The head of the 1 ← 0 band of ³¹P³²S⁻

For the ³Σ⁻ state of ³¹P³²S⁻, with electron spin ignored, let ρ = r/(2.017 Å) > 0 be the scaled bond length and z = 1 − 1/ρ. At rotational quantum number J, in cm⁻¹,

H_J = 0.2634(−d²/dρ² + J(J + 1)/ρ²) + V, V = 342400z² − 406000z³ − 264000z⁴ − 453000z⁵ + 12000000z⁶.

The constant B = 0.2634 belongs to the reduced mass 15.733 u. V was fitted to CCSD(T)/def2-TZVPPD energies from 1.80 to 2.35 Å (rms error 2 cm⁻¹ about its unrounded minimum) and made to keep a single well outside that range; the rounded numbers define H_J.

Its eigenvalues are E(v, J), v = 0, 1, …. The R branch has lines R(J) = E(1, J + 1) − E(0, J). Find a J at which they stop rising and turn back, and prove it. All claims are about this model, not about experiment.

Bounds, including derived ones, are rounded outwards (lower ones down, upper ones up). Widths come from the rounded bounds, not all of which are printed.

An uncertified grid solution has rotational constants B₀ = 0.262640 and B₁ = 0.261116. With m = J + 1 the lines are then near 595.24 + 0.523756m − 0.001524m², highest at J ≈ 170.8. The centrifugal term −4Dm³, with D = 0.2634²/342400 = 2.03×10⁻⁷, moves this to 152.1, and the grid's own lines peak at J = 149. A proof needs opposite signs for

R(149) − R(148) = E(1, 150) − E(1, 149) − E(0, 149) + E(0, 148),
R(150) − R(149) = E(1, 151) − E(1, 150) − E(0, 150) + E(0, 149).

Upper bounds alone decide neither. Sharp lower bounds up to v = 1 need a rough one on v = 2. Sturm's theorem gives V ≥ 254000(z + 0.004)² − 17 on z < 1. This Kratzer potential has the exact levels 254000·1.004²·(1 − g/n²) − 17, with g = 254000/0.2634 = 964312.832 and n = v + ½ + √(g + (J + ½)²). Hence E(2, 148) ≥ 6962.6 (n = 995.659142), E(2, 149) ≥ 7037.6 (n = 995.809157), E(2, 150) ≥ 7113.1 (n = 995.960156) and E(2, 151) ≥ 7189.1 (n = 996.112139).

At J = 150, the 2 functions ρ^(1107.4 + k) exp(−1084ρ), k = 0, 1, have Ritz values θ = 6143.934, 6704.413, rounded up. The residuals (H − θᵢ)φᵢ of the Ritz vectors have the Gram matrix

G ≈ [90.05, −30.78; −30.78, 347.1].

The distances to 7113.1 are d = 969.2, 408.7. Lehmann's lower bounds are the eigenvalues of the matrix form of Temple's formula,

θᵢδᵢⱼ − Gᵢⱼ/√(dᵢdⱼ) ≈ [6143.841, 0.049; 0.049, 6703.563],

namely E(0, 150) ≥ 6143.840 and E(1, 150) ≥ 6703.563.

The table's first two rows take their upper bounds from ρ^1107.4 to ρ^1108.4, times exp(−1084ρ), and each later row adds one power at either end. Widths of enclosures are relative to 2B = 0.5268, the spacing of lines near the band's origin. Bounds that are not printed are kept to 7 decimals. Lehmann's times leave out optimizing the Kratzer potential and the exponents.

lower bounds | width of E(0, 150) | width of E(1, 150) | R(149) − R(148) | R(150) − R(149) | time
Kratzer | 6350% | 17400% | [−126, 126] | [−126, 126] | 300 ms
Lehmann, 2 functions | 18% | 161% | [−1.0, 1.0] | [−1.0, 1.0] | 20 ms
Lehmann, 4 functions | 0.12% | 157% | [−0.9, 0.9] | [−0.9, 0.9] | 20 ms
Lehmann, 6 functions | 0.0088% | 0.14% | [0.0016, 0.0033] | [−0.0024, −0.0008] | 30 ms
Lehmann, 8 functions | 3.8×10⁻⁵% | 0.0028% | [0.002408, 0.002436] | [−0.001610, −0.001575] | 30 ms
Lehmann, 10 functions | 1.9×10⁻⁵% | 7.6×10⁻⁵% | [0.0024229, 0.0024238] | [−0.0015917, −0.0015907] | 40 ms

Both signs are first decided with 6 functions. The last row gives

J | E(0, J) | E(1, J + 1) | R(J)
148 | [5992.2811710, 5992.2811711] | [6628.6401865, 6628.6401868] | [636.3590154, 636.3590158]
149 | [6067.8458892, 6067.8458893] | [6704.2073280, 6704.2073284] | [636.3614387, 636.3614392]
150 | [6143.8808696, 6143.8808697] | [6780.2407172, 6780.2407176] | [636.3598475, 636.3598480]

So the R branch of ³¹P³²S⁻ turns back at J = 149, about 41.1 cm⁻¹ above the band's origin. The rigid estimate 170.8 is 22 lines too late, and the corrected one, 152.1, is 3 lines too late.

Gaps and ratios use the printed bounds unless stated. Intermediate decimals and uncertified values are each rounded from full precision.